8 to 44 fermions held together by a linear potential

N identical fermions move in the three-dimensional continuum at zero total momentum, with H = Σpᵢ²/2m + Σv(rᵢⱼ) over all pairs and v(r) = r. Units are ħ = m = 1. They have three spin states. Bound the bottom E of the spectrum when these hold 3 + 3 + 2, 3 + 3 + 3, 6 + 5 + 5 or 15 + 15 + 14 particles.

Bounds are rounded outwards (lower ones down, upper ones up), with each boson energy in the summary rounded up. Gaps come from the printed numbers.

Pairs. At zero total momentum H is the sum over pairs of ap² + v with a = 2/N (Hall–Post), so an even pair is above that operator's lowest even level, and an odd pair above its lowest odd one. Even pairs outnumber odd ones by at most Σ(column − row) over the Young diagram whose columns are the spin populations.
Stars. H is also half the sum, over each choice of a central particle, of the others moving independently around it in ap² + v with a = 1/(N − 1) (Lévy-Leblond). They must fill its levels by Pauli's rule. Let Fₙ be the sum of the lowest n states; labels such as 1p count the levels within a partial wave. A spin state with n particles then contributes [(N − n)Fₙ + nFₙ₋₁]/2.
Upper bounds come from determinants of oscillator orbitals, the lowest being exp(−r²/2s), filled in the order x, y, z, xx, xy, xz, yy, …. With Q quanta, their internal kinetic energy is (Q + (3/2)(N − 1))/2s, and their potential energy is a sum of Talmi integrals Iₖ, the means of v in the densities r²ᵏ exp(−r²/2s). As v is concave in r², any tangent α + λr² lies above it, and that solvable problem bounds E from the same side (envelope theory).

N = 3 + 3 + 2. At a = 1/4 the even and odd levels are at least 1.472 and 2.117. The diagram gives 0, so at least 14 of the 28 pairs are odd, and E ≥ 14 × 1.472 + 14 × 2.117 ≥ 50.24. At a = 1/7 the lowest states are at or above 1.222 (1s) and 1.757 (1p ×3), so E ≥ 5 F₃ + 6 F₂ + F₁ = 5 × 4.736 + 6 × 2.979 + 1 × 1.222 ≥ 42.77. The determinant has Q = 5 and ⟨H⟩ = 7.75/s + 12I₀ + 12I₁ + 4I₂. At s = 0.43, I₀, I₁, … ≈ 1.0464, 1.3952, 1.6743, so ⟨H⟩ ≈ 18.02 + 36.00 and E ≤ 54.02. The tangent at r = 1.35 has α ≈ 0.6750 and λ ≈ 0.3704, so E ≤ 28α + 15.5√(16λ) ≤ 56.64.

N = 3 + 3 + 3. At a = 2/9 the even and odd levels are at least 1.416 and 2.035. The diagram gives 0, so at least 18 of the 36 pairs are odd, and E ≥ 18 × 1.416 + 18 × 2.035 ≥ 62.11. At a = 1/8 the lowest states are at or above 1.169 (1s) and 1.680 (1p ×3), so E ≥ 9 F₃ + 4.5 F₂ = 9 × 4.529 + 4.5 × 2.849 ≥ 53.58. The determinant has Q = 6 and ⟨H⟩ = 9/s + 15I₀ + 15I₁ + 6I₂. At s = 0.4, I₀, I₁, … ≈ 1.00925, 1.34567, 1.61480, so ⟨H⟩ ≈ 22.500 + 45.013 and E ≤ 67.52. The tangent at r = 1.31 has α ≈ 0.6550 and λ ≈ 0.3817, so E ≤ 36α + 18√(18λ) ≤ 70.77.

N = 6 + 5 + 5. At a = 1/8 the even and odd levels are at least 1.169 and 1.680. The diagram gives −20, so at least 70 of the 120 pairs are odd, and E ≥ 50 × 1.169 + 70 × 1.680 ≥ 176.0. At a = 1/15 the lowest states are at or above 0.948 (1s), 1.362 (1p ×3), 1.657 (2s) and 1.722 (1d ×5), so E ≥ 5 F₆ + 14 F₅ + 5 F₄ = 5 × 8.413 + 14 × 6.691 + 5 × 5.034 ≥ 160.9. The determinant has Q = 17 and ⟨H⟩ = 19.75/s + (2239/64)I₀ + (923/16)I₁ + (305/32)I₂ + (191/16)I₃ + (375/64)I₄. At s = 0.287, I₀, I₁, … ≈ 0.85489, 1.1399, 1.3678, 1.5632, 1.7369, so ⟨H⟩ ≈ 68.82 + 137.54 and E ≤ 206.4. The tangent at r = 1.2 has α ≈ 0.6000 and λ ≈ 0.4167, so E ≤ 120α + 39.5√(32λ) ≤ 216.3.

N = 15 + 15 + 14. At a = 1/22 the even and odd levels are at least 0.834 and 1.199. The diagram gives −258, so at least 602 of the 946 pairs are odd, and E ≥ 344 × 0.834 + 602 × 1.199 ≥ 1008. At a = 1/43 the lowest states are at or above 0.667 (1s), 0.959 (1p ×3), 1.166 (2s), 1.212 (1d ×5), 1.394 (2p ×3) and 1.441 (1f ×7), so E ≥ 29 F₁₅ + 30 F₁₄ + 7 F₁₃ = 29 × 17.834 + 30 × 16.393 + 7 × 14.952 ≥ 1113. The determinant has Q = 87 and ⟨H⟩ ≈ 75.75/s + 2344.5 √s. At s = 0.161, ⟨H⟩ ≈ 470.5 + 940.7 and E ≤ 1412. The tangent at r = 1.04 has α ≈ 0.5200 and λ ≈ 0.4808, so E ≤ 946α + 151.5√(88λ) ≤ 1478.

Summary. The first bound puts every pair in the even level. The gap is between the best lower bound and the upper one, relative to the trial state's kinetic energy.
N | no Pauli rule | parity | stars | upper bound | gap
3 + 3 + 2 | 41.21 | 50.24 | 42.77 | 54.02 | 21% (parity)
3 + 3 + 3 | 50.97 | 62.11 | 53.58 | 67.52 | 24% (parity)
6 + 5 + 5 | 140.2 | 176.0 | 160.9 | 206.4 | 44% (parity)
15 + 15 + 14 | 788 | 1008 | 1113 | 1412 | 64% (stars)
Subtracting the energy of a Gaussian state of as many bosons proves that antisymmetry costs at least 50.24 − 41.36 = 8.88 for N = 8, 62.11 − 51.13 = 10.98 for N = 9, 176.0 − 140.7 = 35.3 for N = 16 and 1113 − 792 = 321 for N = 44.